Is there a bond in the 4fσu state of an electron and the charges 0.5 and 0.5?

An electron in ℝ³ has H = −½Δ − 0.5/r_A − 0.5/r_B in atomic units, with A and B fixed R apart. In ξ = (r_A+r_B)/R and η = (r_B−r_A)/R, the level that becomes 4f in the united atom, 4fσu, has axial angular momentum m = 0, no node in ξ and 3 nodes in η. With its energy E(R), does W = E + 0.25/R have a well, or dip under its limit at infinite R?

Bounds are rounded outwards (lower ones down, upper ones up), with the well's depth rounded down and distances after "good to" up. The percentage comes from the printed numbers.

At large R, 4fσu becomes the antisymmetric pair of n = 2 parabolic states with n₁ = 0, n₂ = 1, at −1/32. There W ≈ −1/32 − 1/(4R) − 3/R² − 12/R³ (uncertified), which attracts at long range through the charges 0.5 and −0.5 of the fragments.

With E = −2p²/R², 2r_Ar_B(H−E) is the sum of X = −∂(ξ²−1)∂ + p²(ξ²−1) − Rξ on ξ > 1 and Y = −∂(1−η²)∂ + p²(1−η²) on |η| < 1. X's lowest eigenvalue α and Y's fourth β grow with p and cancel at the level, so 4fσu lies above a trial energy exactly when α + β > 0 there. On Laguerre and Legendre series, X and Y are diagonal plus a sum of squares. Dropping the squares beyond a cut gives exact floors under α and β, and zeroing the coefficients beyond it gives ceilings.
An uncertified scan of the curve suggests three distances, and their energies the trial value W = −0.0392, where p² = 0.125R + 0.0196R²:
R = 20, p² ≈ 10.340: α ≥ −16.1 and β ≥ 17.3, so α + β ≥ 1.2.
R = 30, p² ≈ 21.390: α ≤ −23.3 and β ≤ 23.2, so α + β ≤ −0.1.
R = 40, p² ≈ 36.360: α ≥ −30.51 and β ≥ 30.67, so α + β ≥ 0.16.
So W is under −0.0392 at 30 but above it at 20 and 40, and has a minimum between. Shorter cuts at N Laguerre and L Legendre terms of the right parity show how many that takes:
N | L | W(20) ≥ | W(30) ≤ | W(40) ≥ | well? | time
2 | 3 | −0.03427 | −0.03935 | −0.04458 | undecided | 7 ms
2 | 4 | −0.03406 | −0.03949 | −0.03913 | yes | 7 ms
3 | 5 | −0.03373 | −0.03950 | −0.03890 | yes | 6 ms

Closer triples narrow it. W(32) is at least 8.6×10⁻⁵ under W(30) and 5.9×10⁻⁵ under W(34). W(32) is at least 1.1×10⁻⁶ under W(31.8) and 2.6×10⁻⁷ under W(32.2). W(32.06) is at least 8.7×10⁻⁹ under W(32.04) and 5.4×10⁻⁹ under W(32.08). So a minimum lies within 0.02 of 32.06, where W ≤ −0.03959.

Here are more enclosures along 4fσu. The kinetic energy T, and W's slope, which the virial theorem gives as −(W+T)/R from unrounded values, are uncertified.
R | E | W + 1/32 | T | slope
19 | [−0.04540, −0.04539] | [−0.00100, −0.00098] | 0.0627 | −0.0016
26 | [−0.04824, −0.04823] | [−0.00738, −0.00736] | 0.0488 | −0.00039
32 | [−0.04741, −0.04740] | [−0.00835, −0.00833] | 0.0397 | −2×10⁻⁶
40 | [−0.04515, −0.04514] | [−0.00765, −0.00764] | 0.0335 | 0.00014
51 | [−0.04226, −0.04225] | [−0.00611, −0.00609] | 0.0307 | 0.00013
80 | [−0.03801, −0.03800] | [−0.00364, −0.00362] | 0.0307 | 5.2×10⁻⁵
120 | [−0.03564, −0.03563] | [−0.00231, −0.00229] | 0.0310 | 2.1×10⁻⁵

To cover the gaps between these points, note that the product RE falls as R grows, with slope −T. So a floor under E at R keeps W ≥ −0.047 inwards as far as (RE + 0.25)/(−0.047):
E(120) ≥ −0.0357 gives RW ≥ −4.034, good to 86.
E(86) ≥ −0.0375 gives RW ≥ −2.975, good to 64.
E(64) ≥ −0.0399 gives RW ≥ −2.3036, good to 50.
E(50) ≥ −0.0425 gives RW ≥ −1.875, good to 40.
E(40) ≥ −0.0452 gives RW ≥ −1.558, good to 33.2.
E(33.2) ≥ −0.0472 gives RW ≥ −1.31704, good to 28.1.
E(28.1) ≥ −0.0482 gives RW ≥ −1.10442, good to 23.5.
E(23.5) ≥ −0.048 gives RW ≥ −0.878, good to 18.7.
E(18.7) ≥ −0.0452 gives RW ≥ −0.59524, good to 12.7.
E(12.7) ≥ −0.0374 gives RW ≥ −0.22498, good to 4.8.
E(4.8) ≥ −0.0319 gives RW ≥ 0.09688, good to 0.
That is 11 steps. W ≥ −0.041 takes 27 steps (90 ms). W ≥ −0.0398 takes 70 steps (0.3 s).

So the least W for R ≤ 120 is in [−0.0398, −0.03959], a gap of 2.5% of the depth 0.00834 that comes next. 4fσu is bound by at least 0.00834 hartree (0.22 eV) against −1/32. Multiplying both charges by t, at R/t, multiplies E by t² and the repulsion by t³, so it stays bound for t < 1 + 0.00834×32.06/0.25, which is at least 2.0.